Thermal correlation of the spin-½ XYZ model on the pyrochlore lattice at T = 25

The infinite pyrochlore lattice has sites A, B, C and D in each cell (x,y,z). The bonds are A–B, A–B(−1,0,0), A–C, A–C(0,−1,0), A–D, A–D(0,0,−1), B–C, B–C(1,−1,0), B–D, B–D(1,0,−1), C–D, C–D(0,1,−1) and their translates, where a bare letter means cell 0. Each site has Pauli matrices X, Y, Z, and H is the sum of XᵢXⱼ − 2 YᵢYⱼ + 3 ZᵢZⱼ over bonds. Bound ⟨Z₁Z₂⟩, where spin 1 is on A and spin 2 is on B, in any equilibrium state at temperature T = 25 that has all of H's symmetries.

Bounds are rounded outwards (lower ones down, upper ones up), unless marked "about". Gaps come from the printed numbers.

In equilibrium no local operator a can lower the free energy, which gives the energy–entropy balance ⟨a†[H,a]⟩/T ≥ ⟨a†a⟩ ln(⟨a†a⟩/⟨aa†⟩). The right side is convex, and so at least its tangent (1 + t)⟨a†a⟩ − c⟨aa†⟩ whenever c ≥ eᵗ.

Number the nearby sites 3 = B(−1,0,0), 4 = C, 5 = C(0,−1,0), 6 = D, 7 = D(0,0,−1), 8 = A(1,0,0), 9 = C(1,−1,0), 10 = D(1,0,−1). Then [H, X₁] = 4iZ₁Y₂ + 6iY₁Z₂ + 4iZ₁Y₃ + 6iY₁Z₃ + 4iZ₁Y₄ + 6iY₁Z₄ + 4iZ₁Y₅ + 6iY₁Z₅ + 4iZ₁Y₆ + 6iY₁Z₆ + 4iZ₁Y₇ + 6iY₁Z₇ and [H, Z₁] = −2iY₁X₂ − 4iX₁Y₂ − 2iY₁X₃ − 4iX₁Y₃ − 2iY₁X₄ − 4iX₁Y₄ − 2iY₁X₅ − 4iX₁Y₅ − 2iY₁X₆ − 4iX₁Y₆ − 2iY₁X₇ − 4iX₁Y₇, and so on. Symmetry, with complex conjugation, reduces the averages needed below to m₁ = ⟨Z₁Z₂⟩, m₂ = ⟨X₁X₂⟩, m₃ = ⟨Y₁Y₂⟩, m₄ = ⟨Z₂Z₃⟩, m₅ = ⟨Z₂Z₅⟩, m₆ = ⟨Y₂Y₃⟩, m₇ = ⟨Y₂Y₅⟩, m₈ = ⟨X₂X₃⟩ and m₉ = ⟨X₂X₅⟩. Each inequality is scaled to whole numbers.

For a lower bound:
The positive operator (1 + Z₂Z₄)(1 + Z₁Z₄) gives 1 + 3m₁ ≥ 0.
So m₁ ≥ −1/3.

For an upper bound:
a = X₁X₂ + Y₁Y₂ has ⟨a†a⟩ = 2 − 2m₁, ⟨aa†⟩ = 2 − 2m₁ and ⟨a†[H,a]⟩ = −72m₁ − 20m₂ + 40m₃ + 24m₄ + 48m₅, and with t = 0, c = 1 gives −18m₁ − 5m₂ + 10m₃ + 6m₄ + 12m₅ ≥ 0.
a = X₁X₂ − Y₁Y₂ + Z₁Z₂ has ⟨a†a⟩ = 3 + 2m₁ + 2m₂ − 2m₃, ⟨aa†⟩ = 3 + 2m₁ + 2m₂ − 2m₃ and ⟨a†[H,a]⟩ = −168m₁ − 56m₂ + 48m₃ − 24m₄ − 48m₅ − 16m₆ − 32m₇ − 8m₈ − 16m₉, and with t = 0, c = 1 gives −21m₁ − 7m₂ + 6m₃ − 3m₄ − 6m₅ − 2m₆ − 4m₇ − m₈ − 2m₉ ≥ 0.
a = −iY₂ + X₁Z₂ − iY₁ has ⟨a†a⟩ = 3 + 2m₁ − 2m₂ + 2m₃, ⟨aa†⟩ = 3 − 2m₁ + 2m₂ + 2m₃ and ⟨a†[H,a]⟩ = −8 − 128m₁ − 16m₂ + 32m₃ − 12m₄ − 24m₅ + 4m₈ + 8m₉, and with t = 1/8, c = 17/15 gives −177 − 5782m₁ + 2326m₂ + 778m₃ − 288m₄ − 576m₅ + 96m₈ + 192m₉ ≥ 0.
a = X₂ − X₁ + iY₁Z₂ − iZ₁Y₂ has ⟨a†a⟩ = 4 + 4m₁ − 4m₂ + 4m₃, ⟨aa†⟩ = 4 − 4m₁ − 4m₂ − 4m₃ and ⟨a†[H,a]⟩ = −8 − 176m₁ − 16m₂ + 104m₃ − 24m₄ − 48m₅ + 16m₆ + 32m₇ + 8m₈ + 16m₉, and with t = 1/2, c = 5/3 gives 13 − 739m₁ − 49m₂ − 319m₃ − 36m₄ − 72m₅ + 24m₆ + 48m₇ + 12m₈ + 24m₉ ≥ 0.
Added with weights 166, 124, 1, 10, these make −47 − 18764m₁ + 138m₂ − 8m₃ − 24m₄ − 48m₅ − 8m₆ − 16m₇ + 92m₈ + 184m₉ ≥ 0. As no m exceeds 1 in size, m₁ ≤ 471/18764, about 0.025.

Imposing this for every a on k connected sites, at 12 equally spaced t up to ±0.6875, with stationarity and positive density matrices on k + 1 sites, is a semidefinite program. Gaps are relative to the size of a 14-site cluster's uncertified −0.090.
k | shapes of k sites | unknown averages | m₁ ≥ | m₁ ≤ | gap | time
1 | 1 | 3 | −1.000 | 0.288 | 1431% | 0.1 s
2 | 1 | 9 | −0.334 | −0.009 | 361% | 0.2 s
3 | 3 | 129 | −0.178 | −0.042 | 151% | 8 s

At k = 3, the range is [−0.334, 1.000] without the balance inequalities, [−0.331, −0.037] with only the negative t, [−0.178, −0.039] with only the positive t, and [−0.190, −0.040] with four t up to ±0.5625. Leaving out stationarity changes neither end by as much as 0.001. At other temperatures, with the t spaced to suit, it is [−0.034, −0.022] at T = 100, [−0.076, −0.035] at T = 50, [−0.317, −0.021] at T = 25/2 and [−0.334, −0.004] at T = 25/4.